Three-index conditions on a few orbitals: singlet difluorocarbene (CF₂) with C–F1 at 2.2 Å, (8e, 6o)

The model geometry, chosen for the singlet, is C2v, with these bond lengths in Å: each C–F 1.29. Angle: F1–C–F2 105°. From there C–F1 is set to 2.2 Å, the pieces moving rigidly. H is the Coulomb Hamiltonian of 8 electrons in the 6 natural orbitals of a ¹A′ CASSCF/def2-SVP solution, with 8 inner orbitals (8 a′) kept full. This finite model is defined by its integrals in double precision, and its lower bounds say nothing about the continuum.

Orbitals (Cs labels; main atomic weights):
1 (a″): F2 2pπ
2 (a′): on C; C 2s 78%, C 2p 18%
3 (a″): F1 2pπ
4 (a′): σ(C–F1); F1 2p 69%, C 2p 28%
5 (a′): σ*(C–F1); C 2p 65%, F1 2p 28%
6 (a″): C 2pπ

The determinant Φ with occupations |222200⟩ lies at −236.2669 hartree. E is H's lowest singlet eigenvalue, in millihartree (mEh) from there, and −E will be called the correlation energy. On which orbitals must T1 and T2′ be imposed to mend the DQG lower bound?

Energy bounds are rounded outwards (lower ones down, upper ones up). The gaps and percentages that follow come from the printed numbers.

⟨H⟩ is linear in the one- and two-electron density matrices (the moments), so its minimum under conditions that every state obeys is a lower bound, here certified in interval arithmetic. The minimizing moments are called the optimum. With annihilators a, occupations n = a†a and their total N, ⟨B†B⟩ ≥ 0 for any linear combination B of monomials aa (D), a†a† (Q) or a†a (G). For aaa (T1) or a†aa (T2), the three-electron terms cancel in ⟨B†B + BB†⟩ ≥ 0. T2′ is ⟨B†B + CC†⟩ ≥ 0, where C is of type a†aa and B adds single annihilators to it. The moments are spin-invariant, and obey the sum rules ⟨X(N − 8)⟩ = ⟨XS_z⟩ = 0 for X = 1 or a†a.

Full CI (57 ¹A′ functions) gives a state Ψ with the leading weights |222200⟩ 0.824, |222020⟩ 0.092, |221111⟩ 0.036, |202202⟩ 0.015, |221021⟩ 0.013, |221201⟩ 0.0037 and occupations 1.997, 1.956, 1.940, 1.741, 0.264, 0.102. Ψ proves E ≤ −123.9867 and is numerically exact, so a lower bound's gap to that is its own slack. DQG gives E ≥ −127.46 in 0.04 s, a gap of 3.4733 mEh, or 2.8% of the correlation energy.

Restricted to k orbitals, T1 and T2′ are matrices with one row for each operator, or k(2k² − k + 1) spin-adapted rows. The DQG optimum, with (uncertified) occupations 1.997, 1.944, 1.932, 1.740, 0.265, 0.121, violates them by over 10⁻⁵ on 5 of the 15 pairs, 16 of the 20 triples and 15 of the 15 quadruples of orbitals. An eigenvalue is the least value of a condition's mean square over B with coefficients of norm 1. Each line below adds the conditions on one of the most violated sets to DQG, or on all sets of a size at once, as separate matrices.
orbitals | rows | lowest eigenvalue | E ≥ | DQG gap closed
{2,5} | 14 | −0.0071 | −127.02 | 13%
{2,4} | 14 | −0.0026 | −127.20 | 7.5%
{2,4,5} | 48 | −0.015 | −126.15 | 38%
{2,5,6} | 48 | −0.0076 | −126.86 | 17%
{2,3,5} | 48 | −0.0074 | −126.99 | 14%
{2,4,5,6} | 116 | −0.016 | −125.604 | 53%
{2,3,4,5} | 116 | −0.016 | −125.883 | 45%
{1,2,4,5} | 116 | −0.015 | −126.12 | 39%
{3,4,5,6} | 116 | −0.0082 | −126.53 | 27%
all pairs | 210 | – | −126.90 | 16%
all triples | 960 | – | −125.862 | 46%
all quadruples | 1740 | – | −125.406 | 59%

Now grow the best of those quadruples, 2 [on C], 4 [σ(C–F1)], 5 [σ*(C–F1)] and 6 [C 2pπ], by adding each time the orbital that exposes the lowest eigenvalue. The DQG optimum violates T1 on the set. Take B₁ = a₆↑a₄↑a₂↓ and B₂ = a₆↑a₅↑a₂↓ (braces are anticommutators).
rounded mean of | Ψ | DQG
{B₁†, B₁} = n₂↓n₄↑n₆↑ + (1−n₂↓)(1−n₄↑)(1−n₆↑) = 1 − n₂↓ − n₄↑ − n₆↑ + n₂↓n₄↑ + n₂↓n₆↑ + n₄↑n₆↑ | 0.0158 | 0.0205
{B₂†, B₂} = n₂↓n₅↑n₆↑ + (1−n₂↓)(1−n₅↑)(1−n₆↑) | 0.0159 | 0.0111
{B₁†, B₂} = [n₂↓n₆↑ − (1−n₂↓)(1−n₆↑)]a†₄↑a₅↑ = −(1 − n₂↓ − n₆↑)a†₄↑a₅↑ | 0.0131 | 0.0196
In the last column the cross term's size exceeds the Cauchy–Schwarz limit √(0.0205×0.0111) = 0.0151. For B = B₁ − B₂, ⟨B†B + BB†⟩ = 0.0205 + 0.0111 − 2×0.0196 = −0.0076, against 0.0055 in Ψ.
The DQG optimum violates T2′ on the set. Take B₁ = n₂↑a₄↑, B₂ = n₂↓a₄↑ and B₃ = a†₂↓a₅↓a₂↑.
rounded mean of | Ψ | DQG
{B₁†, B₁} = n₂↑n₄↑ + n₂↑(1−n₄↑) = n₂↑ | 0.978 | 0.972
{B₂†, B₂} = n₂↓n₄↑ + n₂↓(1−n₄↑) | 0.978 | 0.972
{B₃†, B₃} = n₂↑(1−n₂↓)n₅↓ + (1−n₂↑)n₂↓(1−n₅↓) | 0.001 | −0.002
{B₁†, B₂} = n₂↑n₂↓n₄↑ + n₂↑n₂↓(1−n₄↑) = n₂↑n₂↓ | 0.977 | 0.971
{B₁†, B₃} = −a†₂↓a₅↓a₂↑a†₂↑a†₄↑a₂↑ = a†₂↓a†₄↑a₅↓a₂↑ | 0.000 | −0.005
{B₂†, B₃} = −a†₂↓a†₄↑a₂↓a†₂↓a₅↓a₂↑ = −a†₂↓a†₄↑a₅↓a₂↑ | 0.000 | 0.005
The last column's −0.002 for B₃ is already impossible, and the cross terms make it worse. For B = B₁ − B₂ + B₃, ⟨B†B + BB†⟩ = 0.972 + 0.972 − 0.002 − 2×0.971 − 2×0.005 − 2×0.005 = −0.020, against 0.003 in Ψ. With 116 rows on {2,4,5,6} (0.08 s), E ≥ −125.604: 53% of the DQG gap is closed.

Adding orbital 1 or 3 would expose an eigenvalue of −0.0011 or −0.0050, so 3 [F1 2pπ] is next. The previous optimum violates T1 on the enlarged set. Take B₁ = a₄↑a₃↑a₂↓, B₂ = a₅↑a₃↑a₂↓ and B₃ = a₆↑a₅↑a₂↓.
rounded mean of | Ψ | optimum
{B₁†, B₁} = n₂↓n₃↑n₄↑ + (1−n₂↓)(1−n₃↑)(1−n₄↑) = 1 − n₂↓ − n₃↑ − n₄↑ + n₂↓n₃↑ + n₂↓n₄↑ + n₃↑n₄↑ | 0.83803 | 0.83467
{B₂†, B₂} = n₂↓n₃↑n₅↑ + (1−n₂↓)(1−n₃↑)(1−n₅↑) | 0.11032 | 0.11179
{B₃†, B₃} = n₂↓n₅↑n₆↑ + (1−n₂↓)(1−n₅↑)(1−n₆↑) | 0.01586 | 0.01471
{B₁†, B₂} = [n₂↓n₃↑ − (1−n₂↓)(1−n₃↑)]a†₄↑a₅↑ = −(1 − n₂↓ − n₃↑)a†₄↑a₅↑ | −0.01229 | −0.01136
{B₁†, B₃} = [n₂↓ + (1−n₂↓)]a†₃↑a†₄↑a₆↑a₅↑ = a†₃↑a†₄↑a₆↑a₅↑ | 0.07739 | 0.07979
{B₂†, B₃} = −[n₂↓n₅↑ − (1−n₂↓)(1−n₅↑)]a†₃↑a₆↑ = (1 − n₂↓ − n₅↑)a†₃↑a₆↑ | −0.03165 | −0.02965
For B = B₁ − 3B₂ − 11B₃, the last column gives ⟨B†B + BB†⟩ = 0.83467 + 9×0.11179 + 121×0.01471 + 6×0.01136 − 22×0.07979 − 66×0.02965 = −0.02343, against 0.03223 in Ψ.
The previous optimum violates T2′ on the enlarged set. Take B₁ = a†₆↓a₃↑a₂↑, B₂ = a†₆↓a₄↑a₃↑ and B₃ = a†₂↓a₆↑a₃↑.
rounded mean of | Ψ | optimum
{B₁†, B₁} = n₂↑n₃↑(1−n₆↓) + (1−n₂↑)(1−n₃↑)n₆↓ = n₆↓ + n₂↑n₃↑ − n₂↑n₆↓ − n₃↑n₆↓ | 0.9199 | 0.9186
{B₂†, B₂} = n₃↑n₄↑(1−n₆↓) + (1−n₃↑)(1−n₄↑)n₆↓ | 0.8289 | 0.8253
{B₃†, B₃} = (1−n₂↓)n₃↑n₆↑ + n₂↓(1−n₃↑)(1−n₆↑) | 0.0189 | 0.0184
{B₁†, B₂} = −[n₃↑(1−n₆↓) − (1−n₃↑)n₆↓]a†₂↑a₄↑ = −(n₃↑ − n₆↓)a†₂↑a₄↑ | −0.0027 | −0.0030
{B₁†, B₃} = [n₃↑ + (1−n₃↑)]a†₂↑a†₂↓a₆↓a₆↑ = a†₂↑a†₂↓a₆↓a₆↑ | −0.1279 | −0.1282
{B₂†, B₃} = [n₃↑ + (1−n₃↑)]a†₂↓a†₄↑a₆↓a₆↑ = a†₂↓a†₄↑a₆↓a₆↑ | 0.0267 | 0.0289
For B = 3B₁ − B₂ + 21B₃, the last column gives ⟨B†B + BB†⟩ = 9×0.9186 + 0.8253 + 441×0.0184 + 6×0.0030 − 126×0.1282 − 42×0.0289 = −0.1419, against 0.2223 in Ψ. With 230 rows on {2,3,4,5,6} (0.2 s), E ≥ −124.949: 72% of the DQG gap is closed.

Orbital 1 [F2 2pπ] comes last. The previous optimum violates T2′ on the enlarged set. Take B₁ = a†₆↓a₂↑a₁↑, B₂ = a†₂↓a₆↑a₁↑ and B₃ = a†₁↓a₅↑a₁↑.
rounded mean of | Ψ | optimum
{B₁†, B₁} = n₁↑n₂↑(1−n₆↓) + (1−n₁↑)(1−n₂↑)n₆↓ = n₆↓ + n₁↑n₂↑ − n₁↑n₆↓ − n₂↑n₆↓ | 0.94613 | 0.94503
{B₂†, B₂} = n₁↑(1−n₂↓)n₆↑ + (1−n₁↑)n₂↓(1−n₆↑) | 0.01940 | 0.01904
{B₃†, B₃} = n₁↑(1−n₁↓)n₅↑ + (1−n₁↑)n₁↓(1−n₅↑) | 0.00009 | 0.00023
{B₁†, B₂} = −[n₁↑ + (1−n₁↑)]a†₂↑a†₂↓a₆↓a₆↑ = −a†₂↑a†₂↓a₆↓a₆↑ | 0.12792 | 0.12806
{B₁†, B₃} = [n₁↑ + (1−n₁↑)]a†₁↓a†₂↑a₆↓a₅↑ = a†₁↓a†₂↑a₆↓a₅↑ | −0.00456 | −0.01057
{B₂†, B₃} = −[n₁↑ + (1−n₁↑)]a†₁↓a†₆↑a₅↑a₂↓ = −a†₁↓a†₆↑a₅↑a₂↓ | −0.00059 | −0.00081
For B = B₁ − 6B₂ + 16B₃, the last column gives ⟨B†B + BB†⟩ = 0.94503 + 36×0.01904 + 256×0.00023 − 12×0.12806 − 32×0.01057 + 192×0.00081 = −0.03009, against 0.09989 in Ψ. With 402 rows on {1,2,3,4,5,6} (0.4 s), E ≥ −124.0534: 98% of the DQG gap is closed, and 0.0667 mEh (0.054% of the correlation energy) is left.

Leaving one orbital out loses part of the full gain, from DQG to T1 and T2′ on all orbitals:
orbital | occupation in Ψ | E ≥ | share of the full gain lost
1 [F2 2pπ] | 1.997 | −124.949 | 26%
2 [on C] | 1.956 | −126.37 | 68%
3 [F1 2pπ] | 1.940 | −125.325 | 37%
4 [σ(C–F1)] | 1.741 | −126.34 | 67%
5 [σ*(C–F1)] | 0.264 | −126.33 | 67%
6 [C 2pπ] | 0.102 | −125.750 | 50%

So 4 of the 6 orbitals, with 29% of the rows, bring 54% of what all 6 gain.